Ground-state bootstrap of a soft mode with two components

On the whole of ℝ², with ħ = 1, H = ½(p_x² + p_y²) + V and
  V = (x² + y²) + 0.25(x² + y²)² + x²y² + 0.1(x² + y²)³.
Bound the ground energy E₀ on both sides.

Bounds, including derived ones, are rounded outwards (lower ones down, upper ones up). Widths and growth factors come from the printed numbers, and keep two significant digits.

Expanded, V = 0.1x⁶ + 0.3x⁴y² + 0.3x²y⁴ + 0.1y⁶ + 0.25x⁴ + 1.5x²y² + 0.25y⁴ + x² + y². The ground state is invariant under y → −y, x → −x and (x, y) → (y, x). The partial derivatives of V are
  V_x = 0.6x⁵ + 1.2x³y² + 0.6xy⁴ + x³ + 3xy² + 2x
  V_y = 0.6x⁴y + 1.2x²y³ + 0.6y⁵ + 3x²y + y³ + 2y
Stationarity, ⟨[H, O]⟩ = 0, gives
  O = xp_x: ⟨p_x²⟩ = 0.6⟨x⁶⟩ + 1.2⟨x⁴y²⟩ + 0.6⟨x²y⁴⟩ + ⟨x⁴⟩ + 3⟨x²y²⟩ + 2⟨x²⟩
So E₀ = ⟨ε⟩, with ε = 0.4x⁶ + 1.2x⁴y² + 1.2x²y⁴ + 0.4y⁶ + 0.75x⁴ + 4.5x²y² + 0.75y⁴ + 2x² + 2y².

Every state has ⟨O†O⟩ ≥ 0, and the ground state also has ⟨O†[H, O]⟩ ≥ 0, as O cannot lower its energy. For O = ∂_x + W, with a polynomial W, these are ⟨P⟩ ≥ 0 and ⟨N⟩ ≥ 0, where
  P = xV_x + W² − W_x, N = ½V_xx − 2WV_x + 0.5|∇W|², and likewise in the other variables.

From below:
  O = ∂_x + 1.74x + 0.219x³ + 0.468xy²: P₁ = 0.647961x⁶ + 1.404984x⁴y² + 0.819024x²y⁴ + 1.76212x⁴ + 4.62864x²y² + 4.3706x² − 0.468y² − 1.74
  O = ∂_y + 1.74y + 0.468x²y + 0.219y³: P₂ = 0.819024x⁴y² + 1.404984x²y⁴ + 0.647961y⁶ + 4.62864x²y² + 1.76212y⁴ − 0.468x² + 4.3706y² − 1.74
  ε − 0.499P₁ − 0.499P₂ = 0.076667461x⁶ + 0.090220008x⁴y² + 0.090220008x²y⁴ + 0.076667461y⁶ − 0.12929788x⁴ − 0.11938272x²y² − 0.12929788y⁴ + 0.0526026x² + 0.0526026y² + 1.73652
This equals 1.734 + Σ vᵀGv, where the positive pivots of G's Gaussian elimination show that it is a sum of squares:
  v = (y², x², 1), G = [0.00270212, 0.00230864, −0.0021987; 0.00230864, 0.00270212, −0.0021987; −0.0021987, −0.0021987, 0.00252], pivots ≈ 0.0027, 7.3×10⁻⁴, 5.9×10⁻⁴
  v = (xy², x³, x), G = [0.018220008, 0.035610004, −0.031; 0.035610004, 0.076667461, −0.066; −0.031, −0.066, 0.057], pivots ≈ 0.018, 0.0071, 1.1×10⁻⁴
  v = (y³, x²y, y), G = [0.076667461, 0.036, −0.066; 0.036, 0.019, −0.031; −0.066, −0.031, 0.057], pivots ≈ 0.077, 0.0021, 1.8×10⁻⁴
Hence E₀ ≥ 1.734.

From above:
  O = ∂_x + 2.3x: N₃ = −2.76x⁶ − 5.52x⁴y² − 2.76x²y⁴ − 3.1x⁴ − 12x²y² + 0.3y⁴ − 7.7x² + 1.5y² + 3.645
  O = ∂_y + 2.3y: N₄ = −2.76x⁴y² − 5.52x²y⁴ − 2.76y⁶ + 0.3x⁴ − 12x²y² − 3.1y⁴ + 1.5x² − 7.7y² + 3.645
  −ε − 0.25N₃ − 0.25N₄ = 0.29x⁶ + 0.87x⁴y² + 0.87x²y⁴ + 0.29y⁶ − 0.05x⁴ + 1.5x²y² − 0.05y⁴ − 0.45x² − 0.45y² − 1.8225
This equals −2.08 + 1.38x²y² + Σ vᵀGv:
  v = (y², x², 1), G = [0.404, 0.401, −0.3145; 0.401, 0.404, −0.3145; −0.3145, −0.3145, 0.2575], pivots ≈ 0.40, 0.0060, 0.012
  v = (xy², x³, x), G = [0.87, 0.435, −0.341; 0.435, 0.29, −0.227; −0.341, −0.227, 0.179], pivots ≈ 0.87, 0.073, 0.0013
  v = (y³, y), G = [0.29, −0.227; −0.227, 0.179], pivots ≈ 0.29, 0.0013
Hence E₀ ≤ 2.08.

From above:
  O = ∂_x + 0.8x + 0.8x³ + 2.2xy²: P₅ = 1.24x⁶ + 4.72x⁴y² + 5.44x²y⁴ + 2.28x⁴ + 6.52x²y² + 0.24x² − 2.2y² − 0.8
  O = ∂_x + 2.1x + 0.1xy²: N₆ = −0.12x⁶y² − 0.24x⁴y⁴ − 0.12x²y⁶ − 2.52x⁶ − 5.24x⁴y² − 3.12x²y⁴ − 2.7x⁴ − 11.18x²y² + 0.305y⁴ − 6.9x² + 1.71y² + 3.205
  O = ∂_y + 0.8y + 2.2x²y + 0.8y³: P₇ = 5.44x⁴y² + 4.72x²y⁴ + 1.24y⁶ + 6.52x²y² + 2.28y⁴ − 2.2x² + 0.24y² − 0.8
  O = ∂_y + 2.1y + 0.1x²y: N₈ = −0.12x⁶y² − 0.24x⁴y⁴ − 0.12x²y⁶ − 3.12x⁴y² − 5.24x²y⁴ − 2.52y⁶ + 0.305x⁴ − 11.18x²y² − 2.7y⁴ + 1.71x² − 6.9y² + 3.205
  −ε − 0.2P₅ − 0.34N₆ − 0.2P₇ − 0.34N₈ = 0.0816x⁶y² + 0.1632x⁴y⁴ + 0.0816x²y⁶ + 0.2088x⁶ − 0.3896x⁴y² − 0.3896x²y⁴ + 0.2088y⁶ − 0.3917x⁴ + 0.4944x²y² − 0.3917y⁴ + 0.1566x² + 0.1566y² − 1.8594
This equals −1.89 + Σ vᵀGv:
  v = (x²y², y², x², 1), G = [0.03932, −0.0314, −0.0314, 0.03038; −0.0314, 0.0289, 0.02817, −0.0278; −0.0314, 0.02817, 0.0289, −0.0278; 0.03038, −0.0278, −0.0278, 0.0306], pivots ≈ 0.039, 0.0038, 0.0013, 0.0035
  v = (x³, x), G = [0.2088, −0.2103; −0.2103, 0.2122], pivots ≈ 0.21, 3.9×10⁻⁴
  v = (y³, y), G = [0.2088, −0.2103; −0.2103, 0.2122], pivots ≈ 0.21, 3.9×10⁻⁴
  v = (xy³, x³y, xy), G = [0.0816, 0.06194, −0.1634; 0.06194, 0.0816, −0.1634; −0.1634, −0.1634, 0.3773], pivots ≈ 0.082, 0.035, 0.0053
Hence E₀ ≤ 1.89.

Give weight 1 to x and y and weight 3 to each momentum. Both conditions, for all O up to a total weight, and stationarity, for products of two such O, form a semidefinite program in the moments. Its least and greatest ⟨H⟩ bound E₀, and its duals are checked exactly. The width between the bounds is relative to the zero-point energy, E₀ − min V ≈ 1.75.

constraints | free moments | lower | upper | width | seconds
⟨V⟩ with position moments only | 5 | 0 | none | — | 0.02
weight 3, without ⟨O†[H, O]⟩ ≥ 0 | 5 | 1.735 | none | — | 0.03
weight 3 (12 operators) | 7 | 1.735 | 1.88 | 0.083 | 0.06
weight 4 (21 operators) | 12 | 1.7443 | 1.7489 | 0.0026 | 0.1
weight 5 (33 operators) | 18 | 1.747574 | 1.747738 | 9.4×10⁻⁵ | 0.1
weight 6 (51 operators) | 24 | 1.7476698 | 1.7476731 | 1.9×10⁻⁶ | 0.2
weight 7 (75 operators) | 33 | 1.74767114 | 1.74767115 | 5.7×10⁻⁹ | 0.6

Trial states give E₀ ≤ 1.7539 (Hartree product) and E₀ ≤ 1.74767115 (44 oscillator states a variable). The bootstrap's upper bound passes the first at weight 4.

With constraints left out at weight 4, each bound's distance from the opposite end of the best interval, [1.74767114, 1.74767115], grows by the factor in brackets:

restriction | lower | upper
momenta appear in no product | 1.735 (×3.8) | 1.87 (×100)
no O above weight 3 mixes variables | 1.735 (×3.8) | 1.835 (×71)
⟨O†O⟩ only without momenta | 0.84 (×270) | 2.05 (×250)
⟨O†[H, O]⟩ ≥ 0 only to weight 3, stationarity kept | 1.735 (×3.8) | 1.7489 (×1.0)
⟨O†O⟩ only to weight 3 | 1.735 (×3.8) | 1.88 (×110)

The same constraints bound other means. The further columns are uncertified.

mean of | certified at weight 4 | a loose optimum at weight 3, without ⟨O†[H, O]⟩ ≥ 0 | Hartree product state
x² | [0.2452, 0.2483] | 0.25 | 0.24
x²y² | [0.0546, 0.0596] | 0.058 | 0.060
x⁴ | [0.1737, 0.1822] | 0.19 | 0.17
p_x² | [1.0174, 1.0221] | 1.01 | 1.03

The covariance of x² and y² is in [−0.0071, −0.0005], so they are anticorrelated. O = x − 0.01x³ − 0.05xy² has zero mean, ⟨O[H, O]⟩ ≤ 0.4811 and ⟨O²⟩ ≥ 0.2359, so E₁ − E₀ ≤ 2.040 (diagonalization gives 2.014). The variance of x is at least 0.245, so the dipole sum rule makes its polarizability at least 4 × 0.245² ≥ 0.240.